Making a bootstrap see the offset charge of a loop of three Josephson junctions

Superconducting islands 1 and 2 and the ground, 0, are joined by the junctions 1–0, 1–2 and 2–0. A junction of the default area, 1, has capacitance C and Josephson energy 0.25, in units of e²/2C. A further capacitance C joins 2–0. H = 4(n − g)ᵀc⁻¹(n − g) + V, where c is the capacitance matrix in units of C, nⱼ = −i ∂/∂φⱼ counts Cooper pairs, with no cut-off, the offset charges are g = (0.5, 0), and
  V = −0.25 cos φ₁ − 0.25 cos φ₂ − 0.25 cos(φ₁ − φ₂).
Bound the ground energy E₀.

Bounds, including those on the charging energy, ε and the shift, are rounded outwards (lower ones down, upper ones up). Gaps and percentages come from the printed numbers.

Here c = [2, −1; −1, 3], so the charging energy at g = 0 is 2.4n₁² + 1.6n₁n₂ + 1.6n₂². With the offsets it is 2.4n₁² + 1.6n₁n₂ + 1.6n₂² − 2.4n₁ − 0.8n₂ + 0.6. With uⱼ = exp(iφⱼ), n − g has the same commutators as n, so squares alone can't prove more than the ground energy at g = 0. But charges are integers, which makes each of these products P nonnegative:
  n₁(n₁ − 1), n₂(n₂ − 1), (n₁ + n₂)(n₁ + n₂ − 1), (n₁ − n₂)(n₁ − n₂ − 1)

Subtracting
  1.4n₁(n₁ − 1) + 0.6(n₁ + n₂)(n₁ + n₂ − 1)
leaves the charging energy 0.4n₁² + 0.4n₁n₂ + n₂² − 0.4n₁ − 0.2n₂ + 0.6, which is at least 0.5 for all real n. Its offset can only raise the energy, so E₀ ≥ 0.5 + min ε, where ε is the local energy of any exp F under 0.4n₁² + 0.4n₁n₂ + n₂² + V. Take
  F = 0.45 cos φ₁ + 0.2 cos φ₂ + 0.2 cos(φ₁ − φ₂)
  ∂₁F = −0.45 sin φ₁ − 0.2 sin(φ₁ − φ₂)
  ∂₂F = −0.2 sin φ₂ + 0.2 sin(φ₁ − φ₂)
  ε = −0.0805 − 0.102 cos φ₁ − 0.068 cos φ₂ + 0.0405 cos 2φ₁ + 0.018 cos(φ₁ + φ₂) − 0.068 cos(φ₁ − φ₂) + 0.02 cos 2φ₂ + 0.018 cos(2φ₁ − φ₂) + 0.032 cos(φ₁ − 2φ₂) + 0.02 cos(2φ₁ − 2φ₂)
A sum of squares proves ε ≥ −0.24, so E₀ ≥ 0.26. On the charge states (0, 0), (0, 1), (1, −1), (1, 0), (1, 1),
  H = [0.6, −0.125, −0.125, −0.125, 0; −0.125, 1.4, 0, −0.125, −0.125; −0.125, 0, 1.4, −0.125, 0; −0.125, −0.125, −0.125, 0.6, −0.125; 0, −0.125, 0, −0.125, 3],
and the vector (0.98, 0.26, 0.25, 1, 0.06) gives E₀ ≤ 0.408.

Level L imposes ⟨O†O⟩ ≥ 0 on products of up to L of V's exponentials, or up to L − 1 and one charge, and ⟨O†PO⟩ ≥ 0 on products of up to L − 1. The duals are checked exactly. The gap is the distance to the best upper bound, relative to the shift E₀(g) − E₀(0) ≈ 0.444.

L | free moments | lower bound without P | with P | gap | seconds
1 | 20 | −0.11 | 0.26 | 0.30 | 0.02
2 | 98 | −0.0511 | 0.3910 | 0.0052 | 0.3
3 | 248 | −0.050636 | 0.393236 | 1.1×10⁻⁴ | 7

A trial state with all |nⱼ| ≤ 15 gives E₀ ≤ 0.393287. At g = 0, the last bound without P and a similar trial state put E₀(0) in [−0.050636, −0.050633], so the shift lies in [0.443869, 0.443923].

kept at level 2 (selected cases) | lower bound | part of the full gain
no P | −0.0511 | 0%
only ⟨P⟩ ≥ 0 | 0.3345 | 87.2%
only single islands' P | 0.3309 | 86.4%
only P = n₁(n₁ − 1) | 0.3309 | 86.4%
only P = n₂(n₂ − 1) | −0.0511 | 0%
only P = (n₁ + n₂)(n₁ + n₂ − 1) | 0.1900 | 54.5%
everything | 0.3910 | 100%

The last optimum without P has ⟨n⟩ = g, and its least ⟨P⟩ is ⟨n₁(n₁ − 1)⟩ = −0.24, which no integer charge allows.

As the first offset varies:

g₁ | E₀, from level 2 and a trial state
0 | [−0.05105, −0.05063]
0.1 | [−0.02845, −0.02787]
0.2 | [0.03909, 0.03987]
0.3 | [0.1490, 0.1502]
0.4 | [0.2910, 0.2926]